A one-dimensional atom ABCD with contact forces

The real line holds one particle A of mass 3 and charge −1, one particle B of mass 1 and charge 1, one particle C of mass 9 and charge 1 and a fixed centre D of charge 2. H = Σpᵢ²/2mᵢ + Σgᵢⱼδ(xᵢ − xⱼ) over six pairs (ħ = 1), with the charges' products g(AB) = −1, g(AC) = −1, g(AD) = −2, g(BC) = 1, g(BD) = 2 and g(CD) = 2. Is ABCD stable, and where is the bottom E of its spectrum?

Decimal bounds are rounded outwards (lower ones down, upper ones up). Percentages come from the printed bounds.

A pair of reduced mass μ has the cusp exp(−κ|x|), with κ = −μg: κ(AB) = 1 × 3/4 = 3/4, κ(AC) = 1 × 9/4 = 9/4, κ(AD) = 2 × 3 = 6, κ(BC) = −1 × 9/10 = −9/10, κ(BD) = −2 × 1 = −2 and κ(CD) = −2 × 9 = −18. So AB is bound at −½ × 3/4 × 1 = −3/8, AC is bound at −½ × 9/4 × 1 = −9/8 and AD is bound at −½ × 6 × 2 = −6.

Share each particle's kinetic energy equally among its attractive pairs (three for A, one for B, one for C), which then have reduced masses μ(AB) = 9/10, μ(AC) = 9/2 and μ(AD) = 9. Dropping the BC, BD and CD repulsion leaves E ≥ −Σμg²/2 = −207/10 = −20.7000.

Barta: E is at least the least Hψ/ψ of any positive ψ. The product ψ of the six cusps cancels every δ, and decays in each gap at the rate a = Σκ of the pairs spanning it. With vᵢ = −∂ᵢ ln ψ/mᵢ, the twelve orderings up to reflection have
ordering | a | v | Hψ/ψ = −Σ½mv²
ABCD | 9, 107/20, −14 | −3, 73/20, 43/20, 0 | −3277/80
ABDC | 9, 107/20, −333/20 | −3, 73/20, 0, −37/20 | −569/16
ACBD | 9, −243/20, −14 | −3, 47/20, 37/20, 0 | −641/16
ACDB | 9, −243/20, −43/20 | −3, 47/20, 0, −43/20 | −3253/80
ADBC | 9, −17, −333/20 | −3, 0, −7/20, −37/20 | −2317/80
ADCB | 9, −17, −43/20 | −3, 0, −33/20, −43/20 | −449/16
BACD | −43/20, 107/20, −14 | 43/20, −5/2, 43/20, 0 | −2599/80
BADC | −43/20, 107/20, −333/20 | 43/20, −5/2, 0, −37/20 | −2167/80
BCAD | −43/20, −17, −14 | 43/20, 33/20, −1, 0 | −257/16
BDAC | −43/20, −243/20, −333/20 | 43/20, 0, 3/2, −37/20 | −1687/80
CABD | −333/20, −243/20, −14 | 37/20, −3/2, 37/20, 0 | −1639/80
CBAD | −333/20, −17, −14 | 37/20, 7/20, −1, 0 | −1357/80
The least value, in ABCD, proves E ≥ −3277/80 = −40.9625. The rate between AD and BC is −17, so ψ is not normalizable and is no trial state.

The v need not be a gradient. Squaring ∂ᵢ + mᵢvᵢ proves E ≥ −max Σ½mv² whenever the separation speeds of two neighbours, before and after their exchange, add up to at least −2g: 2 for AB, 2 for AC, 4 for AD, −2 for BC, −4 for BD and −4 for CD. The centre D keeps v = 0. The optimum rounds to this, with v reversed and negated in mirror images.
ordering | v | Σ½mv²
ABCD | −1.3, 2.92, 0.14, 0 | 6.8864
ABDC | −1.19, 3.27, 0, −0.01 | 7.47105
ACBD | −1.59, 0.31, 1.73, 0 | 5.72105
ACDB | −2.02, 0.68, 0, 0 | 8.2014
ADBC | −2.16, 0, 0.26, 0.03 | 7.03625
ADCB | −2.34, 0, 0, 0 | 8.2134
BACD | 0.01, −2.02, 0.68, 0 | 8.20145
BADC | 0, −2.34, 0, 0 | 8.2134
BCAD | −0.01, −0.96, −1.66, 0 | 8.28065
BDAC | 0, 0, 1.66, 0.96 | 8.2806
CABD | −0.47, −0.09, 3.16, 0 | 5.999
CBAD | −0.29, −0.95, −1.94, 0 | 6.4751
In ADCB, for instance, AD has 2.34 + 1.66 = 4 with DACB, DC has 0 − 0.68 = −0.68 with ACDB and CB has 0 − 0.23 = −0.23 with ADBC. Hence E ≥ −8.28065.

For an upper bound, let the rate in a gap depend freely on the two groups that it separates: a = 6 for A–BCD, 0.01 for B–ACD, 0.01 for C–ABD, 6 for D–ABC, 6 for AB–CD, 6 for AC–BD and 0.01 for AD–BC.
ordering | probability, rounded to sum to 1 | v | Σ½mv² | contacts Σga
ABCD | under 0.0001 | −2, 0, 0, 0 | 6.000 | −6 + 6 + 12 = 12
ABDC | 0.0002 | −2, 0, 0, 1/900 | 6.000 | −6 + 12 + 0.02 = 6.02
ACBD | under 0.0001 | −2, 0, 0, 0 | 6.000 | −6 + 6 + 12 = 12
ACDB | 0.0002 | −2, 0, 0, 0.01 | 6.000 | −6 + 12 + 0.02 = 6.02
ADBC | 0.1665 | −2, 0, 0, 1/900 | 6.000 | −12 + 0.02 + 0.01 = −11.97
ADCB | 0.1665 | −2, 0, 0, 0.01 | 6.000 | −12 + 0.02 + 0.01 = −11.97
BACD | 0.0003 | −0.01, −599/300, 0, 0 | 5.980 | −0.01 − 6 + 12 = 5.99
BADC | 0.1665 | −0.01, −599/300, 0, 1/900 | 5.980 | −0.01 − 12 + 0.02 = −11.99
BCAD | 0.1665 | −0.01, 0, −599/300, 0 | 5.980 | 0.01 − 0.01 − 12 = −12
BDAC | 0.1665 | −0.01, 0, 599/300, 1/900 | 5.980 | 0.02 − 12 − 0.01 = −11.99
CABD | 0.0003 | −1/900, −599/300, 0, 0 | 5.980 | −0.01 − 6 + 12 = 5.99
CBAD | 0.1665 | −1/900, 0, −599/300, 0 | 5.980 | 0.01 − 0.01 − 12 = −12
The unrounded entries give E ≤ −5.9799, and sums of 3, 8 and 24 such functions give −5.9891, −5.9896 and −5.9981 (0.56 s).

Against E ≤ −6, the energy of separated fragments, relative gaps are 245% for shared kinetic energy, 583% for Barta and 37% for the unrounded v, whose bound is −8.2249 (10 ms). Dropping the BC repulsion costs less than 0.002. Dropping the BD repulsion lowers that to −8.260. Dropping the CD repulsion lowers that to −8.664.

The same bound on the fragments gives thresholds of at least −8.2249 for B + ACD, at least −6.0001 for C + ABD, −6 for AD + BC, at least −1.2933 for D + ABC, −9/8 for AC + BD, −3/8 for AB + CD and 0 for A + BCD. The upper bound is not below the value for B + ACD, so stability is left open.